Heat-bath dynamics of the paths of a 4-state Markov chain

A doubly infinite sequence of the letters a, b, c, d is a stationary Markov chain, whose transition matrix is [[1,3,1,0], [1,1,1,2], [2,0,1,2], [1,1,2,1]]/5. At rate 1 each site is redrawn given all the others. Bound the generator's gap Δ in equilibrium.

All bounds are rounded outwards (lower ones down, upper ones up). The percentage width comes from the printed bounds, as does the percentage after “at least”, which is rounded down.

Minus the generator is H = Σhᵢ, with projectors hᵢ = 1 − (conditional average over site i). In each context, with a dot for that site, the odds of a:b:c:d are
1:3:2:0 in a·a
1:1:0:0 in a·b
1:3:1:0 in a·c
0:3:1:0 in a·d
1:1:2:2 in b·a d·c
3:1:0:2 in b·b
1:1:1:4 in b·c
0:1:1:1 in b·d
1:0:1:1 in c·a
3:0:0:1 in c·b
2:0:1:4 in c·c
0:0:1:1 in c·d
1:1:4:1 in d·a
3:1:0:1 in d·b
0:2:4:1 in d·d
The moves connect all fillings of 2 or more sites, so only constants are invariant.

Path coupling gives Δ ≥ κ if a one-site difference between two copies always heals faster, by κ, than it spreads. The same update rule extends to forbidden configurations, so the copies may pass through those. The difference heals at rate 1, and spreads at the total variation by which it shifts a neighbour's law. When the site beyond is a, b, c, d, that is:
difference | left | right | worst total
a/b | 1/3, 1/3, 5/12, 4/7 | 1/3, 1/3, 4/7, 5/12 | 8/7
a/c | 2/15, 5/21, 5/21, 5/21 | 1/2, 1/2, 23/35, 3/4 | 83/84
a/d | 1/4, 1/6, 1/3, 1/7 | 8/21, 3/10, 7/15, 13/28 | 4/5
b/c | 3/10, 8/21, 13/28, 7/15 | 1/6, 1/4, 1/7, 1/3 | 4/5
b/d | 1/2, 1/2, 3/4, 23/35 | 5/21, 2/15, 5/21, 5/21 | 83/84
c/d | 1/5, 8/21, 5/14, 5/14 | 8/21, 1/5, 5/14, 5/14 | 16/21
So κ = 1 − 8/7 = −1/7, which fails.

H² is H plus anticommutators, and only nearby ones can be negative. They obey {hᵢ,hⱼ} ≥ −c(hᵢ + hⱼ), with c the largest canonical correlation below 1 between the two sites, given the rest. The leading cases, one for each nonzero value:
context | joint weights | c²
a··a | [[1,3,2,0], [3,3,6,6], [2,0,2,2], [0,0,0,0]] | 216x² − 48x + 1 = 0, x = (4 + √10)/36
a··b | [[3,3,0,0], [9,3,0,6], [6,0,0,2], [0,0,0,0]] | 144x² − 33x + 1 = 0, x = (11 + √57)/96
a··c | [[1,3,1,0], [3,3,3,12], [2,0,1,4], [0,0,0,0]] | 1225x² − 364x + 8 = 0, x = 0.2732
a··d | [[0,3,1,0], [0,3,3,3], [0,0,1,1], [0,0,0,0]] | 960x² − 256x + 1 = 0, x = (16 + √241)/120
b··a | [[1,3,2,0], [1,1,2,2], [2,0,2,2], [2,2,8,2]] | (441x − 25)(324x² − 72x + 1) = 0, x = (2 + √3)/18
b··c | [[1,3,1,0], [1,1,1,4], [2,0,1,4], [2,2,4,4]] | 138915x³ − 47124x² + 2319x − 25 = 0, x = 0.2824
b··d | [[0,3,1,0], [0,1,1,1], [0,0,1,1], [0,2,4,1]] | 3528x² − 1173x + 53 = 0, x = 0.2786
c··c | [[2,6,2,0], [0,0,0,0], [2,0,1,4], [2,2,4,4]] | 17640x² − 7577x + 261 = 0, x = 0.3918
c··d | [[0,6,2,0], [0,0,0,0], [0,0,1,1], [0,2,4,1]] | 3136x² − 1332x + 49 = 0, x = 0.3841
d··c | [[1,3,1,0], [1,1,1,4], [4,0,2,8], [1,1,2,2]] | 540225x³ − 222166x² + 9529x − 100 = 0, x = 0.3642
So c ≤ 0.626: H² ≥ (1 − 2c)H has coefficient −0.252 and fails.

The transfer matrix on a, b, c, d is [[1,3,1,0], [1,1,1,2], [2,0,1,2], [1,1,2,1]]/5. From (x − 1)(125x³ + 25x² + 2) = 0 its top eigenvalue is 1, with eigenvector (1, 1, 1, 1). So P(aa) = 1/20, P(ab) = 3/20, P(ac) = 1/20, P(ba) = 1/20, P(bb) = 1/20, P(bc) = 1/20, P(bd) = 1/10, P(ca) = 1/10, P(cc) = 1/20, P(cd) = 1/10, P(da) = 1/20, P(db) = 1/20, P(dc) = 1/10, P(dd) = 1/20.

Upper bounds. A test function Σₓe^(ikx)uₓ gives Δ ≤ f/S, its Dirichlet form over its variance, per site. Below, [w] is 1 where the string w occurs and 0 elsewhere. For u = [a] at k = π, f sums probability × rate × |change|² over one direction of each move that contributes: a(b→a)a 3/100 × 1/6 × 1; a(b→a)b 3/100 × 1/2 × 1; a(b→a)c 3/100 × 1/5 × 1; a(c→a)a 1/50 × 1/6 × 1; a(c→a)c 1/100 × 1/5 × 1; b(b→a)a 1/100 × 1/6 × 1; b(b→a)b 1/100 × 1/2 × 1; b(b→a)c 1/100 × 1/7 × 1; b(c→a)a 1/50 × 1/6 × 1; b(c→a)c 1/100 × 1/7 × 1; b(d→a)a 1/50 × 1/6 × 1; b(d→a)b 1/50 × 1/2 × 1; b(d→a)c 1/25 × 1/7 × 1; c(c→a)a 1/50 × 1/3 × 1; c(c→a)c 1/100 × 2/7 × 1; c(d→a)a 1/50 × 1/3 × 1; c(d→a)b 1/50 × 3/4 × 1; c(d→a)c 1/25 × 2/7 × 1; d(b→a)a 1/100 × 1/7 × 1; d(b→a)b 1/100 × 3/5 × 1; d(b→a)c 1/100 × 1/6 × 1; d(c→a)a 1/25 × 1/7 × 1; d(c→a)c 1/50 × 1/6 × 1; d(d→a)a 1/100 × 1/7 × 1; d(d→a)b 1/100 × 3/5 × 1; d(d→a)c 1/50 × 1/6 × 1. S is the Fourier sum of the covariances at all distances. The best few distinct bounds from each length of string, with k the best multiple of π/2 or π/3 for each u:
u | mean | covariance at distance 0, 1, … | k | S | f | Δ ≤
[a] | 1/4 | 3/16, −1/80, −1/400 | π | 3/14 | 283/2100 | 283/450
[a] − [b] | 0 | 1/2, −1/10, 0 | π | 71/98 | 0.356 | 0.492
[a] − [c] | 0 | 1/2, −1/20, 1/50 | π | 33/49 | 0.343 | 0.510
[c] − [d] | 0 | 1/2, −1/10, 1/25 | π | 81/98 | 0.421 | 0.510
[ab] | 3/20 | 51/400, −9/400, −9/2000 | π/2 | 0.13754 | 57/500 | 0.829
[dc] | 1/10 | 9/100, −1/100, 3/500 | π | 323/2450 | 19/175 | 14/17
Optimizing u on 2, 3, 4, 5 sites (10, 34, 116, 396 parameters, 0.7 s) gives Δ ≤ 0.2941, 0.2917, 0.2914, 0.2914 at k = π.

Lower bounds. Let εₘ be the least nonzero level of m consecutive terms with the worst fixed boundary. Terms more than 1 apart commute, so their products are ≥ 0, and ‖h‖ ≤ 1. Squaring the block and adding its translates, as Knabe did, then gives Δ ≥ (mεₘ − 1)/(m − 1). Gosset and Mozgunov's weights j(m + 1 − j) on the terms give (25/21)(ε₄ − 1/5) at m = 4. A semidefinite program also finds a γ for which H² − γH splits into positive m-term pieces and positive distant products, so Δ ≥ γ.
m | largest matrix | εₘ ≥ | that boundary | Knabe | Gosset–Mozgunov | unknowns in the program | γ | seconds
2 | 14 | 0.3740 | c…c | none | none | 52 | 0.232 | 0.07
3 | 48 | 0.3342 | d…c | 0.0013 | 0.0475 | 808 | 0.2847 | 0.5
4 | 164 | 0.3272 | d…c | 0.102 | 0.151 | – | not run | 0.1

So 0.2847 ≤ Δ ≤ 0.2914, a width of 2.3% of the upper bound. The level ε₄ exceeds Δ by at least 12%.